Weighted cluster bounds for the Falicov–Kimball model on the two-leg ladder at n = 1

Spin-½ electrons move on an infinite one-dimensional lattice with sites A and B in each cell. Each cell's bonds, with the far end's cell offset in brackets, are of two types:
  α (legs): A–A(1), B–B(1), with t↑ = 1
  β (rungs): A–B, with t↑ = 0.5
Each site has three bonds.

  H = −Σ_bonds t↑ T↑_ij + Σ_sites (U/2) q_i²,

with T↑_ij = c†_i↑ c_j↑ + h.c. and q_i = n_i − 1. Here U = 4. There is n = 1 electron per site, with any magnetization, and e is the ground-state energy per site. How well do clusters of 2 to 8 sites bound e from below?

Bounds are rounded outwards (lower ones down, upper ones up), and levels are rounded down unless marked “about”; a tiny safety margin can shift even round values. Unless stated otherwise, gaps and percentages come from the printed numbers.

Single bonds. Sharing each site's terms equally among its bonds writes H as a sum of two-site operators h.
  α, 2 per cell: h = −T↑_12 + (2/3)(q_1² + q_2²). With N = 0 to 4 electrons the lowest levels are 4/3, −1/3, 2/3 − (1/3)√13 ≥ −0.5352, −1/3 and 4/3.
  β, 1 per cell: h = −0.5 T↑_12 + (2/3)(q_1² + q_2²). The levels are 4/3, 1/6, −1/6, 1/6 and 4/3.
The minima add, so e ≥ [2 × (−0.5352) − 0.1667]/2 ≥ −0.6186.

Upper bounds come from trial states. Uncorrelated sites, filled at random so as to minimize just the on-site terms, have energy 0. A Hartree–Fock state in a doubled cell (local spins up to 0.46, hardly any net spin, densities that differ by up to 0.17 on equivalent sites) gives e ≤ −0.23499. A matrix-product state of bond dimension 16 gives e ≤ −0.23499. A gap is the distance from a lower bound to −0.23499, relative to the energy 0.23499 gained over the uncorrelated sites.

Anderson's clusters. Averaging a ground state over the lattice's symmetries keeps its energy and gives equivalent terms equal means. All sites are equivalent. So if a cluster operator h has the same total coefficient, for each type of term, as one cell of H − μ Σ q_i, then 2e = ⟨h⟩, which is at least the lowest level λ of h over all sectors of particle number and Sᶻ. Each bound has its own best μ, and a cluster's means refer to a mixture of the lowest states of h with the right density. The table gives the lower bound on e when each total is shared equally, and when the shares are optimized. Sites are named by position, so B1 is site B of cell 1.
row | sites | shape | bonds | largest sector | equal weights | optimized | gap | seconds
(a) | A0 B0 A1 | path | 1α 1β | 9 | −0.56091 | −0.43615 | 86% | 0.1
(b) | A0 B0 A1 B1 | 4-ring | 2α 2β | 36 | −0.42540 | −0.42540 | 81% | <0.1
(c) | A0 A1 B1 A2 | star | 2α 1β | 36 | −0.40139 | −0.25001 | 6.4% | 0.1
(d) | A0 B0 A1 B1 A2 | 4-ring, one dangling site | 3α 2β | 100 | −0.35725 | −0.25001 | 6.4% | 1
(e) | A0 B0 A1 B1 A2 B2 | two 4-rings | 4α 3β | 400 | −0.32223 | −0.25001 | 6.4% | 1
(f) | A0 B0 A1 B1 A2 B2 A3 | two 4-rings, one dangling site | 5α 3β | 1225 | −0.30773 | −0.24582 | 4.6% | 8
(g) | A0 B0 A1 B1 A2 B2 A3 B3 | three 4-rings | 6α 4β | 4900 | −0.29351 | −0.24249 | 3.2% | 12
Optimized, (c) with 4 sites beats every equal-weight row. At equal size, optimized (c) beats (b) despite having fewer bonds.

Number the sites as listed, from 1. Row (a) has bonds α 13, β 12. Its optimized weights, at μ = 0, round to
  h = −2 T↑_13 − 0.5 T↑_12 + 4 q_1².
With 0, 1, 2, … electrons the lowest levels are about 4.00, −0.872, −0.872, −0.872, −0.872, −0.872, 4.00. The proved minimum gives e ≥ −0.87229/2 ≥ −0.43615.

Row (c) has bonds α 12 24, β 23. Its optimized weights, at μ = 0, round to
  h = −2(T↑_12 + T↑_24)/2 − 0.5 T↑_23 + 4 q_2².
The levels are about 4.00, −0.500, −0.500, −0.500, −0.500, −0.500, −0.500, −0.500, 4.00. The proved minimum gives e ≥ −0.50001/2 ≥ −0.25001.

Row (f) has bonds α 13 24 35 46 57, β 12 34 56. In its certificate, at μ = 0, h is the sum over rows of the coefficient times the average of the operators.
operators | equal share | mean at equal shares (uncertified) | optimized coefficient, rounded
T↑_ij on α bonds, total −2:
  T↑_13 | 1/5 | 0.49 | −0.27
  T↑_24 | 1/5 | 0.48 | −0.32
  T↑_35 | 1/5 | 0.42 | −0.68
  T↑_46 | 1/5 | 0.48 | −0.33
  T↑_57 | 1/5 | 0.51 | −0.4
T↑_ij on β bonds, total −0.5:
  T↑_12 | 1/3 | 0.19 | −0.01
  T↑_34 | 1/3 | 0.11 | −0.29
  T↑_56 | 1/3 | 0.17 | −0.2
q_i², total 4:
  q_1² | 1/7 | 0.08 | 0.02
  q_2² | 1/7 | 0.08 | 0
  q_3² | 1/7 | 0.13 | 1.07
  q_4² | 1/7 | 0.14 | 1.28
  q_5² | 1/7 | 0.14 | 1.63
  q_6² | 1/7 | 0.08 | 0
  q_7² | 1/7 | 0.07 | 0
The levels are about 4.00, 1.80, 0.36, −0.41, −0.492, −0.492, −0.492, −0.492, −0.492, −0.492, −0.492, −0.41, 0.36, 1.80, 4.00. The proved minimum gives e ≥ −0.49182/2 = −0.24591. A separate certificate, not shown, has less rounded coefficients, and its own minimum over all particle numbers gives −0.24582. Equal weights let ⟨T↑_57⟩ exceed ⟨T↑_35⟩ by 0.09, and the optimum brings both to about 0.40.

Reweighting (f) gains 0.06191, or 85% of its gap at equal weights. By the unrounded bounds of separate runs, reweighting only q_i² gives 64% of that gain, only T↑_ij gives 3% and only q_i gives under 1%. Reweighting all but q_i² gives 3%, all but T↑_ij gives 64% and all but q_i gives over 99%.

The gap 0.01083 of (f) splits among the terms of H by the difference of their uncertified means:
term | coefficient per site | mean in the bound | in the best trial state | part of the gap
T↑_ij on α bonds | −1 | 0.3962 | 0.3685 | 0.0277
T↑_ij on β bonds | −0.25 | 0.1665 | 0.1518 | 0.0037
q_i² | 2 | 0.0960 | 0.0857 | −0.0206

Result: −0.24249 ≤ e ≤ −0.23499, a gap of 3.2%. The lower bound comes from row (g), by a separate certificate that is not shown.